Closed-form bounds for a 15-site piece of the square lattice in the Hubbard model

The sites, with one orbital each, lie on a square grid:

 1   2   3
 4   5   6   7   8
         9  10  11
            12  13  14  15

The 19 nearest-neighbour bonds are 1–2–3, 4–5–6–7–8, 9–10–11, 12–13–14–15, 1–4, 2–5, 3–6, 6–9, 7–10, 8–11, 10–12 and 11–13. The Hamiltonian is H = −t Σ hᵢⱼ + U Σ nᵢ↑nᵢ↓, where hᵢⱼ = Σσ (c†ᵢσ cⱼσ + h.c.) hops along a bond. Here t = 1 and U = 8, so energies are in units of t.

We bracket E₀, the lowest energy of this finite lattice model with 15 electrons, from the bond graph and its spectrum. Working figures are rounded, while bounds come from interval arithmetic.

Bounds are rounded outwards (lower ones down, upper ones up), and working figures to the nearest. Gaps and percentages come from the printed bounds.

The graph is bipartite, with the eight sites 1, 3, 5, 7, 9, 11, 12 and 14 on one sublattice and seven on the other, so by Lieb's theorem the ground state has spin 1/2. Its adjacency matrix A has one zero eigenvalue, and the others are ±x, where y = x² solves y⁷ − 19y⁶ + 127y⁵ − 370y⁴ + 494y³ − 298y² + 71y − 4 = 0. So x = 2.8437, 2.3708, 1.6623, 1.1286, 0.8760, 0.6396 and 0.2822. Dropping the repulsion gives E₀ ≥ −2Σx ≥ −19.607.

Langer and Mattis's bound splits H − 30 by spin, into two copies of Tσ + 2Σsᵢ(nᵢσ − ½), where Tσ is one spin's hopping and sᵢ = 2nᵢ,−σ − 1 = ±1 is conserved. With s the diagonal matrix of those signs, each is at least −½tr√(A² + 4 − 2(As + sA)). Changing sign on one sublattice reverses only the last term, so by concavity it can be dropped:
E₀ ≥ 30 − tr√(A² + 4) ≈ 30 − 2(3.4766 + 3.1017 + 2.6006 + 2.2965 + 2.1834 + 2.0998 + 2.0198) − 2 = −7.5568, and the certified bound is E₀ ≥ −7.557.

Counting closed walks avoids the eigenvalues. From tr A² = 38, Jensen's inequality gives E₀ ≥ 30 − 15√(38/15 + 4) ≥ −8.341. The graph has 19 bonds, 34 two-bond paths, 59 three-bond paths, 13 three-armed stars, five 4-cycles, 19 tailed 4-cycles and three 6-cycles, so tr A⁴ = 2×19 + 4×34 + 8×5 = 214 and tr A⁶ = 2×19 + 12×34 + 6×59 + 12×13 + 48×5 + 12×19 + 12×3 = 1460. The Gauss rule with these moments of y = x² has nodes at the roots of 883y² − 6884y + 4842, 0.7818 and 7.0144, with weights 10.7845 and 4.2155. It can only overestimate √(y + 4), whose fourth derivative is negative, so E₀ ≥ −7.574, which recovers 98% of the 0.784 that Jensen lost.

For upper bounds, let the two spins fill the negative levels of −A with opposite staggered potentials ±Δ. At Δ = 3.7, with ω = √(x² + Δ²), each eigenvalue ±x contributes −x²/ω to the hopping energy and Δ/ω to the total staggered moment.

x | eigenvalues | ω | x²/ω | Δ/ω
2.8437 | 2 | 4.667 | 1.733 | 0.793
2.3708 | 2 | 4.394 | 1.279 | 0.842
1.6623 | 2 | 4.056 | 0.681 | 0.912
1.1286 | 2 | 3.868 | 0.329 | 0.957
0.8760 | 2 | 3.802 | 0.202 | 0.973
0.6396 | 2 | 3.755 | 0.109 | 0.985
0.2822 | 2 | 3.711 | 0.021 | 0.997
0.0000 | 1 | 3.700 | 0.000 | 1.000

The hopping energy is −8.708, and the moment per site is m = 0.9279. Each site's double occupancy is (1 − mᵢ²)/4, and uneven moments only lower the total, so this spin-density wave's repulsion is at most 30(1 − m²) ≈ 4.170, and E₀ ≤ −4.538. A self-consistent unrestricted determinant reaches −4.551, with |n↑ − n↓| = 0.97 (15), 0.94 (1, 3, 4, 8, 9, 12, 14), 0.92 (2, 5, 7, 11), 0.91 (13) and 0.89 (6, 10) on the sites in brackets.

A product of singlets puts the two-electron ground state on 2–3, 4–5, 6–9, 7–8, 10–12, 11–13 and 14–15 (4 − √20 = −0.4721 each), and leaves one electron on site 1. The other 12 bonds average to zero, so E₀ ≤ −3.304.

With the unrestricted determinant, −7.557 ≤ E₀ ≤ −4.551, a gap of 66% of that state's binding energy from separate sites. The ground state is also a trial state at any other U′, with energy E₀ + (U′ − 8)D, where D = Σ⟨nᵢ↑nᵢ↓⟩. Langer and Mattis's bound is −12.593 at U′ = 3 and −2.734 at U′ = 27, so (−2.734 + 4.551)/19 ≤ D ≤ (−4.551 + 12.593)/5. The mean double occupancy D/15 therefore lies between 0.006 and 0.108.